A spin-1 Coulomb problem with Rashba coupling, in a Zeeman field

In effective atomic units, H = ½p² + 0.25(S_xp_y − S_yp_x) − S_z − 1/r, with spin-1 matrices S. Enclose E, the lowest level with J_z = L_z + S_z = 1, in the 2D continuum.

Bounds, including intermediate ones, are rounded outwards (lower ones down, upper ones up), and each ε up to which W ≥ 0 is proved is rounded down. Gaps and percentages come from the printed numbers.

Without the attraction, H₀ has the lowest band ½p² − √((0.25p_y)² + (0.25p_x)² + 1²). At its minimum the spin lies along the field, and the energy is E₀ = −1.

Absorbing the coupling into a matrix gauge field costs at most (0.0625 + 0.0625)/2, so the diamagnetic inequality gives E ≥ −2 − 0.0625 − 1 = −3.0625. Giving 0.47p² to the attraction puts its lowest level in this sector, n = 1/2, at −2/0.94. Then the band of H₀ − 0.47p² starts at −0.25²/0.12 − 0.06·1²/0.125 ≥ −1.001. Together, E ≥ −3.129. From above, the trial function e^(−λr) with n, m, spin = 1/2, 0, +1 has ⟨H⟩ = 0.5λ² − 2λ − 1, and λ = 2 gives E ≤ −3.

To prove E ≥ ε, show that H − ε has no negative eigenvalue. For a share t of the kinetic energy, write H − ε = [t(p² + λ²)/2 − 1/r] + W. The bracket is diagonal in the Sturmians, which are Coulomb functions with the common exponent λ and ⟨1/r⟩ = 1. Its entries are tλn − 1, with n = radial nodes + |m| + ½, so only the first few are negative. If W ≥ 0, then W ≥ WP(PWP)⁻¹PW for any projector P (Aronszajn), and with P on a few Sturmians that leaves a finite matrix. For one function φ, with w = ⟨s, Wφ⟩ on each Sturmian s, the determinant changes sign, so that one negative eigenvalue is lifted, if ⟨φ, Wφ⟩ + Σw²/(tλn − 1) < 0. Sturmians left out of a table have w = 0.

Take t = 0.96, λ = 2 and ε = −3.029. Then the band of H₀ − 0.48p² starts at −0.25²/0.08 − 0.04·1²/0.125 = −1.10125. That is at least ε + tλ²/2 = −1.109, so W ≥ 0. For the single Sturmian φ with n, m, spin = 1/2, 0, +1,
  Wφ = [0.04/r + 1.029 + 0.25(S_xp_y − S_yp_x) − S_z]φ.
The table has each operator's element between s and φ at λ = 1. By scaling, w is their sum with the weights 1.029/2 = 0.5145, 0.25 and −1/2 = −0.5, plus 0.04 for s = φ.
s (n, m, spin) | overlap | S_xp_y − S_yp_x | S_z | w | tλn − 1 | w²/(tλn − 1)
1/2, 0, +1 | 1/2 | 0 | 1/2 | 0.04725 | −0.04 | −0.05581
3/2, 0, +1 | −1/2 | 0 | −1/2 | −0.007250 | 1.88 | 2.8e-5
3/2, 1, 0 | 0 | 1/2 | 0 | 0.1250 | 1.88 | 0.008311
The last column and ⟨φ, Wφ⟩ = 0.04725 add up to −2.2e-4 < 0. That lifts the bracket's only negative entry, so E ≥ −3.029.

Now P takes all Sturmians with n ≤ N. The upper bound is Rayleigh–Ritz's in the same shells, with its own λ, and both are checked in interval arithmetic.
N | functions | λ | t | lower | upper | gap/binding | seconds, given λ
1/2 | 1 | 2.1 | 0.919 | −3.0268 | −3.000 | 0.013 | 0.01
3/2 | 3 | 2.1 | 0.91 | −3.023229 | −3.02300 | 1.1e-4 | 0.008
5/2 | 6 | 2.3 | 0.76 | −3.0231439 | −3.0231425 | 6.9e-7 | 0.008
The binding energy obeys 2.0231425 ≤ E₀ − E ≤ 2.0231439, and relative gaps use its lower end. The earlier lower bounds fall short of the best upper one by 1.9% (diamagnetic inequality), 5.2% (shared kinetic energy) and 0.29% (one-function projection).

Perturbation theory from −2 adds −1 at first order, and −0.03125 (|m| = 1) at second order. Its total, −3.03125, is below the best lower bound by 0.40% of the binding energy.

At N = 3/2 and λ = 2.1, a small t leaves more Sturmians with tλn < 1, and a large t makes W ≥ 0 fail sooner:
t | 1/(tλ) | W ≥ 0 is proved up to ε = | lower
0.09 | 5.29 | −1.199 | none found
0.2 | 2.38 | −1.441 | −3.062
0.5 | 0.952 | −2.103 | −3.02371
0.91 | 0.523 | −3.007 | −3.023229
0.95 | 0.501 | −3.1198 | −3.1198

The best Ritz function's moments (uncertified), with the first trial's in brackets, are ⟨1/r⟩ ≈ 4.01 (4.00), ⟨r⟩ ≈ 0.498 (0.500), ⟨S_xp_y − S_yp_x⟩ ≈ −0.186 (0) and ⟨S_z⟩ ≈ 0.994 (1.00). The weights of abs(m) = 0 and 1 are 0.9942 and 0.0058.

Other levels, bounded the same way:
sector | level | lower | upper | level − E ≥ | ≤
J_z = 0 | 1 | −2.0736 | −2.0735 | 0.9495 | 0.9497
J_z = 2 | 1 | −1.2333 | −1.2332 | 1.7898 | 1.7900
J_z = −1 | 1 | −1.0885 | −1.0884 | 1.9346 | 1.9348

Varying a factor on the coupling, which leaves E₀ the same:
factor | binding at least | at most
0.3 | 2.0020 | 2.0021
0.7 | 2.0113 | 2.0114
1 | 2.0231 | 2.0232
1.4 | 2.0455 | 2.0456